A four-state model of the dipole moment μ_z of benzonitrile, bounded by hand

Benzonitrile, C₇H₅N, is the planar ring C(CN)–CH–CH–CH–CH–CH, numbered 1 to 6 in that order, with C7–N8 on C1. The ring atoms lie on a circle in the yz plane, with z pointing from its centre to C1 and numbers increasing from +z towards +y, and outside bonds are radial. Its bonds, and their symmetric copies, are C1–C2 = 1.41, C2–C3 = 1.40, C3–C4 = 1.40, C1–C7 = 1.44, C7–N8 = 1.16 and C–H = 1.09 Å. Take the Coulomb Hamiltonian Ĥ of 8 π electrons (46 more are frozen) in 8 orbitals: π₁² π₂² π₃² π₄² of Hartree–Fock (RHF) in cc-pVDZ, and the 4 virtual π combinations closest to the STO-3G space. A is the dipole moment μ_z, Σqz over all charges q, about the centre of nuclear charge (in D).

Keep only the RHF determinant Φ and the normalized parts π₃² → π₆² of ĤΦ, π₄ → π₅ of AΦ and π₃ π₄ → π₅ π₆ of ĤΦ. In that order, rounding defines a finite model. With rows separated by semicolons, the energy above Φ's, in 0.01 Eh, is
H = [0, 8, 0, 8; 8, 66, 0, 0; 0, 0, 36, 1; 8, 0, 1, 72],
and A = −4.82 + 0.1B, with
B = [0, 0, 64, 0; 0, 1, 0, 0; 64, 0, −9, 30; 0, 0, 30, −9].
Enclose ⟨B⟩ in the lowest eigenvector ψ of H, whose eigenvalue is E₀. Bounds are rounded outwards.

The bounds on s² and 2sΔ, and the second proof's energy U, are rounded up before they are used. Widths and the percentage come from the printed numbers.

Without its first row and column, H has Gershgorin discs that start at 66, 36 − 1 = 35 and 72 − 1 = 71. By interlacing, its second eigenvalue is at least β = 35. The discs of B give −103 ≤ B ≤ 85. A trial vector with mean energy U and variance σ² is within an angle of ψ whose sine s obeys s² ≤ σ²/(σ² + (β − U)²). If B has mean b and variance Δ² in it, splitting ψ along and across it gives b − 2sΔ − s²(b + 103) ≤ ⟨B⟩ ≤ b + 2sΔ + s²(85 − b).

Φ itself has U = b = 0, σ² = 8² + 8² = 128 and Δ² = 64² = 4096. So s² ≤ 128/(128 + 35²) ≈ 0.0947, 2sΔ ≤ 39.4, and ⟨B⟩ lies in [−50, 48].

First-order perturbation theory gives (1, −8/66, 0/36, −8/72), and 20 times that rounds to v = (20, −2, 0, −2). Then v·v = 408, Hv = (−32, 28, −2, 16) and Bv = (0, −2, 1220, 18), so U = −728/408 ≈ −1.78431, σ² = 2068/408 − U² ≈ 1.8849, b = −32/408 ≈ −0.078 and Δ² = 1488728/408 − b² ≈ 3649. So s² ≤ 1.8849/(1.8849 + 36.784²) ≈ 0.00140, 2sΔ ≤ 4.53, and ⟨B⟩ lies in [−4.8, 4.6].

Correcting each entry but the first by its residual over H_ii − U gives (20, −2 − 24.4/67.8, 2/37.8, −2 − 12.4/73.8), and 5 times that rounds to v = (100, −12, 0, −11). Then v·v = 10265, Hv = (−184, 8, −11, 8) and Bv = (0, −12, 6070, 99), so U = −18584/10265 ≈ −1.8104238, σ² = 34105/10265 − U² ≈ 0.044821, b = −945/10265 ≈ −0.092 and Δ² = 36854845/10265 − b² ≈ 3590. So s² ≤ 0.044821/(0.044821 + 36.81²) ≈ 3.31×10⁻⁵, 2sΔ ≤ 0.690, and ⟨B⟩ lies in [−0.8, 0.7].

A second proof needs no gap. If H + λB − L is positive, its mean in ψ gives λ⟨B⟩ ≥ L − E₀ ≥ L − U, with U = −1.81042 from the last v. Each L is just under the lowest eigenvalue of H + λB, found numerically, at the best of 12 round λ of each sign. For λ = 0.002 and L = −1.81107 that matrix is [1.81107, 8, 0.128, 8; 8, 67.81307, 0, 0; 0.128, 0, 37.79307, 1.06; 8, 0, 1.06, 73.79307]. Eliminating from the last row up, exactly but shown rounded, leaves [0.94378, 8, 0.013084; 8, 67.81307, 0; 0.013084, 0, 37.777844], then [0.943775, 8; 8, 67.81307], and finally 0.943775 − 8²/67.81307 ≈ 4×10⁻⁶. All pivots are positive, so ⟨B⟩ ≥ (−1.81107 + 1.81042)/0.002 = −0.325.

For λ = −0.002 and L = −1.81207 that matrix is [1.81207, 8, −0.128, 8; 8, 67.81007, 0, 0; −0.128, 0, 37.83007, 0.94; 8, 0, 0.94, 73.83007]. Eliminating from the last row up, exactly but shown rounded, leaves [0.945215, 8, −0.229856; 8, 67.81007, 0; −0.229856, 0, 37.818102], then [0.943817, 8; 8, 67.81007], and finally 0.943817 − 8²/67.81007 ≈ 5×10⁻⁶. All pivots are positive, so ⟨B⟩ ≤ (−1.81207 + 1.81042)/(−0.002) = 0.825.

The second proof's interval is 1.3 times narrower than the first proof's best. Together they put ⟨B⟩ in [−0.325, 0.7], and this model's ⟨A⟩ in [−4.8525, −4.75] D. Diagonalization (uncertified) gives E₀ = −1.81119, a second eigenvalue of 36.0 against β = 35, and ⟨B⟩ = 0.250, of whose size the width is 410%. With all ¹A₁ states of these orbitals, ⟨A⟩ would be −4.48; the bounds cover neither the truncation nor the rounding.